Casimir bounds for Cu₈ as a cubane with a dangling site on each vertex

All 8 sites are Cu²⁺ (s = 1/2). H = Σ J Sᵢ·Sⱼ over 10 bonds (model values, cm⁻¹):
J = 20 on 1–2, 1–3, 1–4, 2–3, 2–4, 3–4
J = −10 on 1–5, 2–6, 3–7, 4–8
Bound E₀, the lowest of its 256 energies, by splitting H into solvable pieces.

Bounds are rounded outwards (lower ones down, upper ones up). Gaps, the slack and its shares come from the printed numbers.

If H is a sum of pieces, E₀ is at least the sum of their lowest eigenvalues. S(A) sums the spins on the sites A, so S(A)² = Σ s(s+1) + 2Σ Sᵢ·Sⱼ. Two such spins of sizes a and b, coupled to c (written a ⊗ b → c), have S(A)·S(B) = [c(c+1) − a(a+1) − b(b+1)]/2. Images are under the 24 symmetries generated by (3 4)(7 8), (1 2)(5 6) and (2 3)(6 7).

Minimizing each bond, E₀ ≥ −6×20×(1/2)×(1/2 + 1) − 4×10×(1/2)×(1/2) = −100. That would need S₁·S(2,3,4) = −3×0.75 = −2.25, below its minimum −1.25.

A star is a site with some of its neighbours. A linear program shares the couplings among stars:
  10 S₁·S(2,3,4) ≥ −10×(1/2)×(3/2 + 1) = −12.5; likewise S₂·S(1,3,4), S₃·S(1,2,4) and S₄·S(1,2,3)
  −10 S₁·S₅ ≥ −10×(1/2)×(1/2) = −2.5; likewise S₂·S₆, S₃·S₇ and S₄·S₈
Pairs in several pieces get their full J: 2×10 = 20 on 1–2 (and pairs equivalent by symmetry). So E₀ ≥ −4×12.5 − 4×2.5 = −60. No weights do better: ⟨Sᵢ·Sⱼ⟩ = −5/12 on 1–2, 1–3, 1–4, 2–3, 2–4, 3–4; 0.25 on 1–5, 2–6, 3–7, 4–8 obeys all such inequalities at this energy. But it makes S(1,2,3,4)² = 3 + 2×(−6×5/12) = −2, below its minimum 0.

Adding triangles and tetrahedra:
  10 S(1,2,3,4)² ≥ 0
  −10 S₁·S₅ ≥ −10×(1/2)×(1/2) = −2.5; likewise S₂·S₆, S₃·S₇ and S₄·S₈
Subtract the squares' s(s+1) terms, 40×0.75 = 30. So E₀ ≥ −4×2.5 − 30 = −40. Bicliques such as S(1,2)·S(3,4) gain nothing.

Any state's mean energy bounds E₀ from above. A collinear state with 2, 3, 6, 7 down frustrates 1–4, 2–3 and gives −4×5 − 4×2.5 + 2×5 = −20. In a coupled state Sᵢ acts as gᵢS(A) (projection theorem), with g = 1 at first. Joining A to B adds the energy K times the product S(A)·S(B), where K = Σ J gᵢgⱼ over the bonds between them:
  Align S(1,3,7) to 3/2: g = 1/3, inner bonds 20×0.25 − 10×0.25 = 2.5.
  Align S(2,6,8) to 3/2: g = 1/3, inner bonds −10×0.25 = −2.5.
  S(2,6,8) with S₅, 3/2 ⊗ 1/2 → 1: product (2 − 3.75 − 0.75)/2 = −1.25, K = 0, energy 0; g scales by (3.75 − 1.25)/2 = 5/4 and −1/4.
  S(1,3,7) with S(2,5,6,8), 3/2 ⊗ 1 → 1/2: product (0.75 − 3.75 − 2)/2 = −2.5, K = 2×20×(1/3)×(5/12) − 10×(−1/4)×(1/3) = 115/18, energy −575/36; g scales by (3.75 − 2.5)/0.75 = 5/3 and −2/3.
  S(1,2,3,5,6,7,8) with S₄, 1/2 ⊗ 1/2 → 0: product (0 − 0.75 − 0.75)/2 = −0.75, K = 2×20×(5/9) + 20×(−5/18) − 10×(−5/18) = 175/9, energy −175/12.
So E₀ ≤ 2.5 − 2.5 − 575/36 − 175/12 = −275/9, with S = 0.

method | certified E₀ | relative gap to −35.178
10 bonds | ≥ −100.000 | 184%
+ 44 stars | ≥ −60.000 | 71%
+ 5 triangles and tetrahedra | ≥ −40.000 | 14%
+ 3 bicliques | ≥ −40.000 | 14%
+ mixtures of S(A)², S(B)², S(A)·S(B) (<0.1 s) | ≥ −40.000 | 14%
SDP, ⟨O†O⟩ ≥ 0 for O linear in the spins (4 moments, <0.1 s) | ≥ −60.001 | 71%
SDP, O quadratic (20 moments, <0.1 s) | ≥ −35.249 | 0.20%
collinear | ≤ −20.000 | 43%
coupled | ≤ −30.555 | 13%
diagonalization (blocks ≤ 28, <0.1 s) | −35.179 to −35.178 | 0

Uncertified ⟨Sᵢ·Sⱼ⟩, averaged over images, in the ground state (coupled state in brackets): −0.229 (−0.178) on 1–2, 0.192 (0.229) on 1–5. The last split's slack, −35.178 + 40 = 4.822, divides among its pieces by how far their means in that state (from unrounded correlations) exceed their minima:
piece | mean | minimum | share with images
10 S(1,2,3,4)² | 2.5 | 0 | 52%
−10 S₁·S₅ | −1.92 | −2.5 | 48%

Diagonalization finds S = 0 for the ground state. It puts other total spins, led by 1, above −33.852, so at least 1.326 cm⁻¹ higher.